Free energy of the spin-½ Heisenberg model on the simple cubic lattice with two types of bond at T = 4

The infinite simple cubic lattice has sites A and B in each cell (x,y,z). With a bare letter meaning cell 0, the bonds of type 1 are the translates of A–B, A–B(1,0,0), A–B(0,1,0), A–B(1,0,−1) and A–B(0,1,−1); those of type 2 are the translates of A–B(1,1,−1). Each site has Pauli matrices σ = (X, Y, Z), and H is the sum of σᵢ·σⱼ over bonds of type 1 and −(1/2) σᵢ·σⱼ over bonds of type 2. Bound f = −T ln tr e^(−H/T) per site.

Bounds are rounded outwards (lower ones down, upper ones up). Gaps and their scale Δ come from the printed numbers, and Δ is rounded up.

Cover the lattice with copies of a tile of N sites. The product of their Gibbs states gives Nf ≤ −T ln tr e^(−H_tile/T) + ⟨cut bonds⟩ (Gibbs–Bogoliubov). For a lower bound, put bonds related by H's symmetries in one class, and divide each coupling in the tile by the share of its class that the tiles keep. H is then the mean of that tiling's symmetric images, and as f is concave in H, Nf is at least the scaled tile's free energy.

The tile 1 = A, 2 = B(1,0,0) has these levels.
total spin 0: −3
total spin 1: 1
The trace is e^(3/4) + 3e^(−1/4) ≈ 4.4534, and the cut bonds average zero, so f ≤ −2.9873. It lacks a class of bond, and so gives no lower bound.

The tile 1 = B(0,0,−1), 2 = A(0,−1,0), 3 = A(−1,0,0), 4 = B, repeated by (1,0,0), (0,2,0) and (0,1,1), has these levels.
total spin 0: −8, 0
total spin 1: −4, 0 (×2)
total spin 2: 4
The trace is e^(2) + 3e^(1) + 7 + 5e^(−1) ≈ 24.383, so f ≤ −3.1938.

The tile 1 = B(0,0,−1), 2 = A(0,−1,0), 3 = B(1,−1,0), 4 = A(−1,0,0), 5 = B, 6 = A(0,−1,1), repeated by (1,0,0), (0,3,0) and (0,1,1), has these levels.
total spin 0: the characteristic polynomial has the factor E³ + 15E² + 27E − 51, and the levels are −12.518, −5, −3.611, −1, 1.128
total spin 1: the characteristic polynomial has the factor E⁴ + 10E³ − 8E² − 138E + 7, and the levels are −9.241, −2 − √17, −5, −4.296, −3, 0.051, 1, −2 + √17, 3.486
total spin 2: −3, 1 (×2), 3, 5
total spin 3: 7
With them unrounded, the trace is e^(3.13) + 3e^(2.31) + 3e^(1.53) + 4e^(5/4) + 3e^(1.07) + … ≈ 132.25, so f ≤ −3.2564.

These are the bounds from the tiles found to keep the most squared coupling, with times that leave out that search.
N | bonds kept | f ≥ | f ≤ | time
2 | 1 of 6 | – | −2.9873 | 0.01 s
4 | 4 of 12 | – | −3.1938 | 0.01 s
6 | 7 of 18 | – | −3.2564 | <0.01 s
8 | 12 of 24 | −4.6473 | −3.2908 | 0.03 s
10 | 15 of 30 | −4.5771 | −3.3028 | 0.2 s
12 | 20 of 36 | −4.4188 | −3.3503 | 2 s

Now order the sites by z, then y, then x, then letter. Give each a shield, a few earlier sites, and let h be its bonds to earlier sites. By strong subadditivity, f is at least the mean over sites of ⟨h⟩ − T[S(site and shield) − S(shield)]. Each term alone is at least −T ln λmax(R), where R is e^(−h/T) traced over the site.
A has the earlier neighbours B(1,1,−1), B(0,1,−1), B(1,0,−1), and R has eigenvalues 2.043 (×2), 2.528 (×4), 2.958 (×2). Its shield then grows by A(−1,0,0), A(1,−1,0), A(0,−1,0).
B has the earlier neighbours A, A(−1,0,0), A(0,−1,0), and R has eigenvalues 2.227 (×4), 3.208 (×4). Its shield then grows by B(1,−1,0), B(−1,0,0), B(0,−1,0).
So −2 ln(2.958 × 3.208) gives f ≥ −4.51. The Markov entropy decomposition instead minimizes that mean over density matrices that agree wherever their images under H's symmetries overlap, with shields grown to k sites. Its gap to the best tiling's f ≤ −3.3503 is given relative to Δ = 1.09, the most that the best lower bound lets f lie below −T ln 2.
k | unknown averages | f ≥ | gap/Δ | time
3 | 11 | −4.0987 | 69% | 0.2 s
4 | 47 | −3.9325 | 53% | 0.4 s
5 | 179 | −3.8761 | 48% | 2 s
6 | 573 | −3.8592 | 47% | 10 s

These are some uncertified averages in the density matrices that attain those bounds, with a dash where none of them holds the sites.
average | k = 3 | k = 4 | k = 6
⟨XX⟩ on A, B | −0.332 | −0.279 | −0.254
⟨XX⟩ on A, B(1,0,0) | −0.347 | −0.322 | −0.295
⟨XX⟩ on A, B(1,1,−1) | −0.038 | 0.037 | 0.039
⟨ZZ⟩ on A, A(−1,0,0) | 0.209 | 0.083 | 0.068
⟨ZZ⟩ on B(1,1,−1), A(−1,0,0) | – | 0.218 | 0.235
⟨ZZ⟩ on B(0,1,−1), B(1,0,−1) | 0.333 | 0.234 | 0.159
⟨ZZ⟩ on B(1,0,−1), A(−1,0,0) | – | −0.152 | −0.096
⟨ZZ⟩ on A, B(1,−1,0) | – | −0.331 | −0.101
⟨ZZ⟩ on A(−1,0,0), B(1,−1,0) | – | −0.383 | −0.289

With translations as the only lattice symmetry, k = 5 gives −4.0281. For comparison, the high-temperature series −T ln 2 − (63/16)T⁻¹ − (39/16)T⁻² + (1521/128)T⁻³ is no bound. It is set beside the bounds on f here.
T | k = 5 ≥ | tiles ≤ | series
16 | −11.347 | −11.233 | −11.343
8 | −6.076 | −5.836 | −6.052
4 | −3.877 | −3.350 | −3.724
2 | −3.438 | −2.414 | −2.479
1 | −3.607 | −2.183 | 4.815